17 strictly correlated electrons in an exponential dot with a dome-shaped core

In the continuous plane, 17 electrons have a density ρ that is the sum of a part ∝ (1 − r²/4)³ for r < 2, holding 0.5, and a part ∝ exp(−2r/3), holding 16.5. Pairs at distance d repel with w = 1/d. V is the least mean repulsion of any plan, a joint distribution of the 17 positions with density ρ.

Bounds on V and on integrals are rounded outwards (lower ones down, upper ones up), and percentages come from the printed numbers unless stated otherwise. The tangent's constant term is rounded down.

For a closed-form bound, project each position stereographically to a unit vector X in three dimensions, with r = 1.9 on the equator. Then 1/d = cc′/|X − X′| for c² = 3.8/(3.61 + r²). By its tangent in |X − X′|² near 1.45², 1/|X − X′| is at least 0.7064 + 0.328 X·X′. The pair sums are squares of Σc and ΣcX less self-terms, and a mean square is at least the squared mean. With ∫ρc ≥ 10.76, ∫ρc² ≤ 7.729 and |∫ρcX| ≥ 0.70, this gives V ≥ ½[0.7064(10.76² − 7.729) + 0.328(0.70² − 7.729)] ≥ 36.9.

Upper bounds. The mean number N(r) within r is 1, 2, … at r = 0.548, 0.823, 1.07, 1.30, 1.54, 1.78, 2.04, 2.31, 2.59, 2.90, 3.24, 3.64, 4.10, 4.68, 5.47, 6.76. Cut ρ into 1700 thin annuli of equal weight, deal them into 100 equally likely configurations, optimize each one's angles and rotate it at random. Placing electrons at N(r) = t, 1 + t, 2 + t, … for 0 < t < 1 gives V ≤ 42.020, the zigzag t, 2 − t, 2 + t, 4 − t, 4 + t, … gives 41.923, and annealing the deal gives 41.893 (9 s).

Lower bounds. Suppose w ≥ g = u(r) + u(r′) + Σ_{l≤L} K_l(r, r′) cos lθ at all radii and mutual angles θ, where each kernel K_l is positive semidefinite. Summed over all pairs and self-pairs, its term is a sum of squared multipole moments, which average at least those of ρ (zero for l > 0). So V ≥ 16∫ρu + ½∬ρρK₀ − ½Σ∫ρK_l(r, r). A semidefinite program finds g in 20 radial splines, and interval arithmetic checks it everywhere, lowering it slightly where needed. Gaps to the best plan are relative to its repulsion:
L | unknowns | V ≥ | gap | time | g at r = r′ = 2.4
0 | 210 | 30.506 | 27% | 5 s | 0.208
1 | 420 | 38.104 | 9.0% | 10 s | 0.294 + 0.126 cos θ
2 | 630 | 40.577 | 3.1% | 12 s | 0.342 + 0.191 cos θ + 0.058 cos 2θ
3 | 840 | 41.466 | 1.0% | 11 s | 0.373 + 0.236 cos θ + 0.092 cos 2θ + 0.028 cos 3θ
4 | 1050 | 41.759 | 0.32% | 13 s | 0.392 + 0.267 cos θ + 0.116 cos 2θ + 0.046 cos 3θ + 0.013 cos 4θ
6 | 1470 | 41.847 | 0.11% | 21 s | 0.408 + 0.294 cos θ + 0.138 cos 2θ + 0.063 cos 3θ + 0.025 cos 4θ + 0.008 cos 5θ + 0.001 cos 6θ
8 | 1890 | 41.849 | 0.11% | 32 s | 0.408 + 0.293 cos θ + 0.138 cos 2θ + 0.063 cos 3θ + 0.025 cos 4θ + 0.008 cos 5θ + 0.001 cos 6θ
Terms of g under 0.0005 in size are left out.

So 41.849 ≤ V ≤ 41.893. What follows is uncertified. In the best plan, multipole fluctuations account for 3% of the unrounded gap (l = 0), 7% (l = 1), 5% (l = 2), 6% (l = 3), 6% (l = 4), 3% (l = 5) and 3% (l = 6). The rest is any other l, w − g on the plan's pairs, and discretization.

The bound's derivative approximates the Kantorovich potential v = δV/δρ; a trap −v would balance the repulsion. The last three columns are averages over the best plan, for an electron at r and for the count within r:
r | N(r) | ρ | v − v(9.6) | r² × outward force | distance to nearest neighbour | count's variance
0.23 | 0.20 | 1.2 | 6.89 | 0.03 | 1.1 | 0.2
0.41 | 0.59 | 1.0 | 6.74 | 0.17 | 1.0 | 0.2
0.91 | 2.35 | 0.72 | 6.06 | 1.28 | 1.1 | 0.5
1.3 | 4.00 | 0.52 | 5.43 | 2.74 | 1.2 | 0.5
1.8 | 6.07 | 0.35 | 4.63 | 4.95 | 1.4 | 0.1
2.2 | 7.61 | 0.27 | 4.05 | 6.73 | 1.5 | 0.8
2.7 | 9.36 | 0.19 | 3.40 | 8.82 | 1.7 | 0.4
3.3 | 11.15 | 0.13 | 2.75 | 10.81 | 2.0 | 0.5
4 | 12.80 | 0.081 | 2.13 | 12.57 | 2.5 | 0.3
5.2 | 14.70 | 0.036 | 1.35 | 14.36 | 3.2 | 0.4
7.7 | 16.40 | 0.0069 | 0.409 | 15.77 | 5.0 | 0.2
9.6 | 16.80 | 0.0019 | 0 | 15.94 | 6.8 | 0.2

How closely the rounded series for g follow w at r = r′ = 2.4 (rounded and not yet lowered, they can slightly exceed it):
θ | w | L = 1 | L = 2 | L = 4 | L = 8
15° | 1.596 | 0.416 | 0.577 | 0.789 | 0.870
30° | 0.805 | 0.403 | 0.536 | 0.675 | 0.710
45° | 0.544 | 0.383 | 0.477 | 0.535 | 0.540
60° | 0.417 | 0.357 | 0.409 | 0.415 | 0.415
75° | 0.342 | 0.327 | 0.341 | 0.335 | 0.340
90° | 0.295 | 0.294 | 0.284 | 0.289 | 0.294
105° | 0.263 | 0.261 | 0.242 | 0.261 | 0.262
120° | 0.241 | 0.231 | 0.218 | 0.240 | 0.240
150° | 0.216 | 0.185 | 0.206 | 0.212 | 0.217
180° | 0.208 | 0.168 | 0.209 | 0.208 | 0.208

Each program's dual is a relaxed pair distribution. In any plan 17 + 2⟨Σ_{i<j} cos lθ⟩ is a mean square, but these distributions need to keep it nonnegative only for l ≤ L:
l | L = 1 | L = 2 | L = 4 | L = 8 | plan
1 | 0.3 | 0.1 | 0.3 | 0.4 | 0.4
2 | −245 | 1.7 | 0.6 | 0.5 | 0.9
3 | 62 | −222 | 4 | 3 | 4
4 | 260 | 83 | 1.9 | 3 | 1.5
5 | −52 | 31 | −122 | 10 | 15
6 | −196 | 207 | 101 | 14 | 10